Diffusion coefficient of crowding-limited Kawasaki dynamics of a lattice gas with nearest-neighbour repulsion

Each site of an infinite chain is empty (0) or holds a particle (1). Strings of adjacent sites change at these rates:
0100 ⇌ 0010: 1 both ways
0101 ⇌ 0011: 1/2 forward, 3 back
1100 ⇌ 1010: 3 forward, 1/2 back
1101 ⇌ 1011: 3/2 both ways
The equilibrium is a Markov chain along the line, in which 1 follows 0 with probability 2/3 and 0 follows 1 with probability 3/4. Particles are conserved, so there is no gap: if nothing else is conserved, hydrodynamics predicts that a wave of small wave number k relaxes at the rate Dk². Bound the Green–Kubo coefficient D.

Bounds are rounded outwards (lower ones down, upper ones up). Percentages come from the printed bounds, and the one after “at least” is rounded down.

The density is 8/17, and the particle number's variance per site is χ = (72/289)(7/12)/(17/12) = 504/4913. By the Varadhan–Spohn formula, Dχ is the infimum of ΣPc(d + δG)². The sum is over the forward moves, of probability P, rate c and particle displacement d, and δG is the change in any weighted count G of local patterns. G = 0 gives Dχ ≤ (3/34) + (3/17)(1/2) + (1/34)(3) + (1/17)(3/2) = 6/17, so D ≤ 289/84.

Upper bounds. Let N count a pattern, with * for any site. Scaling one count optimally removes b²/A, where b = ΣPc·d·δG and A = ΣPc·δG². For G = N(1*11) − N(11*1), the flux Pc splits by (d, δG) as (1, −1): 15/136, (1, 0): 277/1632, (1, 1): 53/816, (1, 2): 13/1632. The distinct gains from a pattern of up to 4 sites that contains no 0, alone or less its mirror image:
G | b | A | D ≤
N(1*11) | −1/68 | 521/4352 | 3.423
N(1*11) − N(11*1) | −1/34 | 169/816 | 3.400

Lower bounds. Take other reversible rates a, of either sign, on the same moves, such that forward minus backward rates in a window equal h(window less its last site) − h(window less its first). Then ΣPa·δG = 0 for every G, and Cauchy–Schwarz gives Dχ ≥ (ΣPad)²/Σ(Pa²/c).
With each rule padded to 4 sites, take a = 8 for 0100→0010, 3 for 0101→0011, 18 for 1100→1010, 13 for 1101→1011. Then h = 8[*1*] + 10[*11] + 5[1*1] + 10[11*] − 15[111], where brackets test a pattern. So Dχ ≥ (43/17)²/(950/51), and D ≥ 3.348.

Optimizing over all patterns, or all such rates, within a window:
sites | independent choices of a | D ≥ | D ≤ | seconds
2 | – | – | 3.441 | <0.01
3 | – | – | 3.441 | <0.01
4 | 2 | 3.348 | 3.3998 | <0.01
5 | – | – | 3.3990 | 0.01
6 | 4 | 3.358 | 3.3979 | 0.03
7 | – | – | 3.3978 | 0.1
8 | 10 | 3.3951 | 3.3977 | 0.8
10 | 32 | 3.3960 | – | 1

So 3.3960 ≤ D ≤ 3.3977, a width of 0.050% of the upper bound. The uncorrelated estimate G = 0 is too high by at least 1.2%.